A quantum dot of 22 unit cubes in four layers

Layer 1:
· · · · ·
· · A · ·
· · · · ·
· B · · ·

Layer 2:
· C D · ·
· E F G H
I J K · ·
· L · · ·

Layer 3:
· · M · ·
· N O P ·
Q R S T ·
· U · · ·

Layer 4:
· · V · ·
· · · · ·
· · · · ·
· · · · ·

Layers are stacked along z, with x to the right and y up the page. Bound the lowest eigenvalue λ of the continuum −∇² in the union of A to V, with ψ = 0 on its surface. Where is the coarse lower bound's slack?

Bounds are rounded outwards (lower ones down, upper ones up). Gaps come from the printed bounds.

Enlarging the dot lowers λ, so the enclosing 5×4×4 box gives λ ≥ π²(1/25 + 1/16 + 1/16) ≥ 1.628. The ball of the same volume 22, with a radius just under 1.7383, lies lower too (Faber–Krahn), so λ ≥ π²/1.7383² ≥ 3.266. Along a wall-to-wall chord of length ℓ, the kinetic energy is at least π²/ℓ² per unit probability. Summed over the axis-parallel chords through a point, 1/ℓ² is 1/16 + 1/9 + 1/9 = 41/144 in F; 1/9 + 1/9 + 1/9 = 1/3 in O; 1/16 + 1/16 + 1/4 = 3/8 in E; 1/16 + 1/9 + 1/4 = 61/144 in J, R and S; 1/9 + 1/9 + 1/4 = 17/36 in D, K and N; 1/9 + 1/4 + 1/4 = 11/18 in P; and no less in A, B, C, G, H, I, L, M, Q, T, U and V. So λ ≥ 41π²/144 ≥ 2.810.

A plane section, which costs at least its own lowest level (certified separately), can replace two of the chords. Each cube then pays for its section and for the chord normal to it.

normal | sections and their lower bounds | a cheapest cube | λ ≥
x | ADFKMOSV 3.20; BCEJLNRU 3.41; GPT 9.58; IQ 12.33; H 19.73 | F: 3.20 + π²/16 | 3.81
y | AEFGHNOP 3.20; IJKQRST 3.49; CDMV 9.35; BLU 10.96 | E: 3.20 + π²/16 | 3.81
z | CDEFGHIJKL, MNOPQRSTU 3.10; A, B, V 19.73 | D: 3.10 + π²/9 | 4.19

The inscribed 2×2×2 box EFJKNORS gives λ ≤ 3π²/4 ≤ 7.403. A better trial state mixes the normalized ground states of four boxes, each extended by zero: u₁ on EFJKNORS (2×2×2, level 7.403), u₂ on CDEFJK (2×3×1, level 13.44), u₃ on DFKMOS (1×3×2, level 13.44) and u₄ on EFGNOP (3×1×2, level 13.44). Where they overlap, (∫uᵢuⱼ, ∫∇uᵢ·∇uⱼ) is (0.486, 2.94) for u₁u₂, u₁u₃ and u₁u₄; (0.360, 2.18) for u₂u₃; (0.348, 1.63) for u₂u₄; (0.512, 2.40) for u₃u₄. These are rounded to the safe side, and ψ = 20u₁ + 2u₂ + 3u₃ + 3u₄ has ∫ψ² ≥ 595.232 and ∫|∇ψ|² ≤ 4286.6, so λ ≤ 7.202.

Hersch's method gives each shared face its own number p, and adds p∫ψ² over that face to the energy on one side and −p∫ψ² on the other, which changes nothing in total. Each cube then separates into intervals with these Robin coefficients at their ends (∞ at walls), and λ is at least the lowest cube's level. The table gives each interval's two coefficients and its ground state, with rounded constants and coordinates measured within the cube, and adds up the exact levels, each rounded down.

cube | x ends: ground state | y | z | level ≥
A | (∞, ∞): sin(πx) | (∞, ∞): sin(πy) | (∞, −3.7): sinh(3.70z) | 9.86 + 9.86 − 13.66 = 6.06
B | (∞, ∞): sin(πx) | (∞, ∞): sin(πy) | (∞, −3.7): sinh(3.70z) | 9.86 + 9.86 − 13.66 = 6.06
C | (∞, −1.3): sinh(0.978x) | (−1.9, ∞): sinh(1.80(1−y)) | (∞, ∞): sin(πz) | −0.96 − 3.24 + 9.86 = 5.66
D | (1.3, ∞): sin(2.12(1−x)) | (−1.8, ∞): sinh(1.68(1−y)) | (∞, 0.9): sin(1.99z) | 4.49 − 2.82 + 3.97 = 5.64
E | (∞, −0.5): sin(1.17x) | (−0.2, 1.9): sin(0.908(1−y) + 0.45) | (∞, 0.4): sin(1.79z) | 1.35 + 0.82 + 3.20 = 5.37
F | (0.5, 2.4): sin(1.39(1−x) + 0.53) | (0.6, 1.8): cos(1.35y − 0.42) | (3.7, 0.1): sin(1.31z + 0.34) | 1.93 + 1.81 + 1.70 = 5.44
G | (−2.4, 3.7): sinh(2.39(1−x) + 0.77) | (∞, ∞): sin(πy) | (∞, −0.5): sin(1.17z) | −5.72 + 9.86 + 1.35 = 5.49
H | (−3.7, ∞): sinh(3.70(1−x)) | (∞, ∞): sin(πy) | (∞, ∞): sin(πz) | −13.66 + 9.86 + 9.86 = 6.06
I | (∞, −2.6): sinh(2.57x) | (∞, ∞): sin(πy) | (∞, 0): sin(πz/2) | −6.61 + 9.86 + 2.46 = 5.71
J | (2.6, 0.1): sin(1.22x + 0.44) | (2.4, 0.2): sin(1.25y + 0.48) | (∞, 0): sin(πz/2) | 1.47 + 1.56 + 2.46 = 5.49
K | (−0.1, ∞): sin(1.50(1−x)) | (∞, −0.6): sin(1.05y) | (∞, −0.2): sin(1.43z) | 2.26 + 1.10 + 2.05 = 5.41
L | (∞, ∞): sin(πx) | (∞, −2.4): sinh(2.36y) | (3.7, 0): cos(1.25(1−z)) | 9.86 − 5.56 + 1.55 = 5.85
M | (∞, ∞): sin(πx) | (−2.1, ∞): sinh(2.03(1−y)) | (−0.9, 3.7): sinh(0.526(1−z) + 0.14) | 9.86 − 4.12 − 0.28 = 5.46
N | (∞, −0.4): sin(1.26x) | (−0.1, ∞): sin(1.50(1−y)) | (−0.4, ∞): sin(1.26(1−z)) | 1.59 + 2.26 + 1.59 = 5.44
O | (0.4, 1.7): cos(1.25x − 0.31) | (0.3, 2.1): sin(1.26(1−y) + 0.54) | (−0.1, ∞): sin(1.50(1−z)) | 1.55 + 1.59 + 2.26 = 5.40
P | (−1.7, ∞): sinh(1.55(1−x)) | (1.3, ∞): sin(2.12(1−y)) | (0.5, ∞): sin(1.84(1−z)) | −2.42 + 4.49 + 3.37 = 5.44
Q | (∞, −2.6): sinh(2.57x) | (∞, ∞): sin(πy) | (0, ∞): cos(πz/2) | −6.61 + 9.86 + 2.46 = 5.71
R | (2.6, 0.2): sin(1.27x + 0.45) | (2.6, 0.1): sin(1.22y + 0.44) | (0, ∞): cos(πz/2) | 1.61 + 1.47 + 2.46 = 5.54
S | (−0.2, 1.9): sin(0.908(1−x) + 0.45) | (∞, −0.3): sin(1.35y) | (0.2, ∞): sin(1.69(1−z)) | 0.82 + 1.82 + 2.85 = 5.49
T | (−1.9, ∞): sinh(1.80(1−x)) | (∞, −1.3): sinh(0.978y) | (∞, ∞): sin(πz) | −3.24 − 0.96 + 9.86 = 5.66
U | (∞, ∞): sin(πx) | (∞, −2.6): sinh(2.57y) | (0, ∞): cos(πz/2) | 9.86 − 6.61 + 2.46 = 5.71
V | (∞, ∞): sin(πx) | (∞, ∞): sin(πy) | (−3.7, ∞): sinh(3.70(1−z)) | 9.86 + 9.86 − 13.66 = 6.06

Hence λ ≥ 5.37, set by E, which beats the planes' 4.19. Subdividing tightens this. Each row below uses the optimal p on its grid for the lower bound, and Rayleigh–Ritz with piecewise triquadratic functions for the upper one. Graded parts grow as 1:3:5 from both ends.

parts per side | numbers p | functions | lower | upper | gap/upper | time
1 | 32 | 67 | 5.48 | 6.17 | 11% | 10 ms
2 equal | 392 | 919 | 5.63 | 6.06 | 7.1% | 60 ms
4 equal | 3680 | 9199 | 5.80 | 6.02 | 3.7% | 1.4 s
4 graded | 3680 | 9199 | 5.86 | 6.01 | 2.5% | 1.4 s
6 graded | 13032 | 33287 | 5.920 | 5.992 | 1.2% | 11 s

With undivided cubes, the best p makes all 22 levels equal, and their Lagrange multipliers act as probabilities. On the best trial state the 22 inequalities have a total slack of 5.992 − 5.48 ≈ 0.51. The shares, uncertified, are:

cube | multiplier | trial probability | slack
F | 20.2% | 18.6% | 23.7%
O | 15.5% | 15.9% | 12.8%
J | 10.7% | 10.8% | 11.8%
E | 9.7% | 10.5% | 8.2%
R | 10.2% | 10.5% | 11.1%
S | 8.7% | 9.8% | 7.0%
K | 7.7% | 8.8% | 4.8%
N | 7.1% | 8.4% | 3.9%
D | 2.1% | 1.5% | 3.2%
P | 1.8% | 1.3% | 3.0%
G | 1.3% | 0.8% | 1.8%
M | 1.2% | 0.8% | 1.8%
C | 0.7% | 0.5% | 1.5%
T | 0.6% | 0.4% | 1.5%
L | 0.6% | 0.3% | 0.9%
I, Q, U (each) | 0.5% | 0.3% | 0.6%
A | 0.4% | 0.2% | 1.1%
the other three together | <0.1% | <0.1% | 0.1%